Consistent marginals for the spin-3/2 XXZ chain with single-ion anisotropy and a field along x

Each site n ∈ ℤ has a spin Sₙ of length 3/2 (ħ = 1), and

H = Σₙ [SˣₙSˣₙ₊₁ + SʸₙSʸₙ₊₁ + 2 SᶻₙSᶻₙ₊₁ + 0.25 (Sᶻₙ)² − 4.5 Sˣₙ].

Bound the ground-state energy per site, e, by requiring a cluster's density matrix to look translation invariant.

Gaps and percentages come from the printed, rounded numbers, unless stated otherwise.

On S₁S₂S₃, sharing each term equally among its copies gives

K = (1/2) (Sˣ₁Sˣ₂ + Sʸ₁Sʸ₂ + Sˣ₂Sˣ₃ + Sʸ₂Sʸ₃) + Sᶻ₁Sᶻ₂ + Sᶻ₂Sᶻ₃ + (1/12) [(Sᶻ₁)² + (Sᶻ₂)² + (Sᶻ₃)²] − (3/2) (Sˣ₁ + Sˣ₂ + Sˣ₃),

whose translates add up to H. The lowest of the 64 levels of K is −6.2545. So e ≥ −6.255 (bounds are verified and rounded outwards). Averaged over translations, the true state has the same reduced density matrix (marginal) on S₁S₂ and S₂S₃, and minimizing ⟨K⟩ under that condition raises the bound to −5.873. To see what matters, each row below requires one more operator to have the same mean on all its copies in the cluster. Each was picked for its gain and simplicity, from up to 13 tried at that step.

operator | copies' means in the previous optimal density matrix | e ≥ | part of the full gain so far | lost if only this row is dropped (from unrounded values)
Sˣₙ | 1.06, 0.22, 1.06 | −5.892 | 95% | 17%
(Sᶻₙ)² | 1.806, 1.761, 1.806 | −5.884 | 97% | 4%
(Sˣₙ)² | 1.053, 1.113, 1.053 | −5.875 | 99.5% | 2%

The multipliers of these conditions add terms that cancel between translates. Rounded, they give the certificate

K′ = 0.5 (Sˣ₁Sˣ₂ + Sʸ₁Sʸ₂) + 0.5 (Sˣ₂Sˣ₃ + Sʸ₂Sʸ₃) + Sᶻ₁Sᶻ₂ + Sᶻ₂Sᶻ₃ + 0.3 (Sᶻ₁)² − 0.35 (Sᶻ₂)² + 0.3 (Sᶻ₃)² − 0.7 Sˣ₁ − 3.1 Sˣ₂ − 0.7 Sˣ₃ − 0.1 (Sˣ₁)² + 0.2 (Sˣ₂)² − 0.1 (Sˣ₃)².

The lowest of the 64 levels of K′ is −5.8832. So e ≥ −5.884. The last row's −5.875 uses the multipliers before rounding, and the full −5.873 uses all the conditions, in separate certificates.

On S₁…S₄, equal shares give −6.1265, and equal marginals on S₁S₂S₃ and S₂S₃S₄ give −5.8257.

operator | copies' means in the previous optimal density matrix | e ≥ | part of the full gain so far | lost if only this row is dropped (from unrounded values)
Sˣₙ | 1.08, 0.42, 0.42, 1.08 | −5.8519 | 91% | 24%
(Sˣₙ)²(Sˣₙ₊₁)² | 0.93, 1.06, 0.93 | −5.8460 | 93% | 1%
(Sᶻₙ)² | 1.854, 1.822, 1.822, 1.854 | −5.8388 | 96% | 4%
(Sᶻₙ)²(Sᶻₙ₊₁)² | 3.253, 3.292, 3.253 | −5.8355 | 97% | 2%
SᶻₙSᶻₙ₊₁ | −1.590, −1.581, −1.590 | −5.8321 | 98% | 1%

Rounded, the multipliers of these conditions give

K″ = 0.3 (Sˣ₁Sˣ₂ + Sʸ₁Sʸ₂) + 0.4 (Sˣ₂Sˣ₃ + Sʸ₂Sʸ₃) + 0.3 (Sˣ₃Sˣ₄ + Sʸ₃Sʸ₄) + 0.3 Sᶻ₁Sᶻ₂ + 1.4 Sᶻ₂Sᶻ₃ + 0.3 Sᶻ₃Sᶻ₄ + 0.4 (Sᶻ₁)² − 0.3 (Sᶻ₂)² − 0.25 (Sᶻ₃)² + 0.4 (Sᶻ₄)² − 0.5 Sˣ₁ − 1.8 Sˣ₂ − 1.7 Sˣ₃ − 0.5 Sˣ₄ − 0.2 (Sᶻ₁)²(Sᶻ₂)² + 0.4 (Sᶻ₂)²(Sᶻ₃)² − 0.2 (Sᶻ₃)²(Sᶻ₄)².

The multiplier of (Sˣₙ)²(Sˣₙ₊₁)² rounds to zero. The lowest of the 256 levels of K″ is −5.8402. So e ≥ −5.8402. The last row's −5.8321 uses the multipliers before rounding, and the full −5.8257 uses all the conditions, in separate certificates.

Matrix-product states of bond dimension χ give e ≤ −5.8171 (χ = 2) and −5.8183 (χ = 4 to 32). The best product state found has −5.7246, so the correlation energy is about 0.0937. The table's three lower bounds impose no condition, equal means for the terms of H, and equal marginals. The gap from the third to −5.8183 is given relative to the correlation energy.

cluster | states | no condition | terms of H | marginals | gap | time
S₁S₂ | 16 | −6.034 | −6.034 | −6.034 | 230% | 0.3 s
S₁S₂S₃ | 64 | −6.255 | −5.884 | −5.873 | 58% | 0.05 s
S₁…S₄ | 256 | −6.1265 | −5.835 | −5.8257 | 7.9% | 3 s

Hence −5.8257 ≤ e ≤ −5.8183. The lower bound comes from the marginals on S₁…S₄, by a separate certificate that is not printed. On S₁…S₄, operators outside H close 56% of the gap left at −5.835.

uncertified mean | optimum on 3 spins | on 4 | trial state
SˣₙSˣₙ₊₁ + SʸₙSʸₙ₊₁ | 0.113 | 0.198 | 0.265
SᶻₙSᶻₙ₊₁ | −1.518 | −1.594 | −1.603
(Sᶻₙ)² | 1.764 | 1.825 | 1.834
Sˣₙ | 0.753 | 0.731 | 0.741
(Sˣₙ)² | 1.095 | 1.089 | 1.103

The optimum has entropy under 0.01 bits on S₁S₂S₃ but 1.22 on S₁S₂, a drop that no translation-invariant state can have. On S₁…S₄ the drop is 1.2 bits.

With coefficient g on O = Sˣₙ, equal marginals within S₁S₂S₃ and freshly optimized trial states with χ ≤ 16 give:

g | e ≥ | e ≤ | product state | gap | ⟨O⟩ at the optimum | in the trial state
−1.125 | −4.325 | −4.297 | −4.049 | 11% | 0.173 | 0.174
−2.25 | −4.628 | −4.593 | −4.384 | 17% | 0.375 | 0.354
−4.5 | −5.873 | −5.8183 | −5.7246 | 58% | 0.753 | 0.741
−6.75 | −8.0019 | −7.9623 | −7.9594 | 14× | 1.109 | 1.176
−9 | −11.130 | −11.112 | −11.066 | 39% | 1.481 | 1.488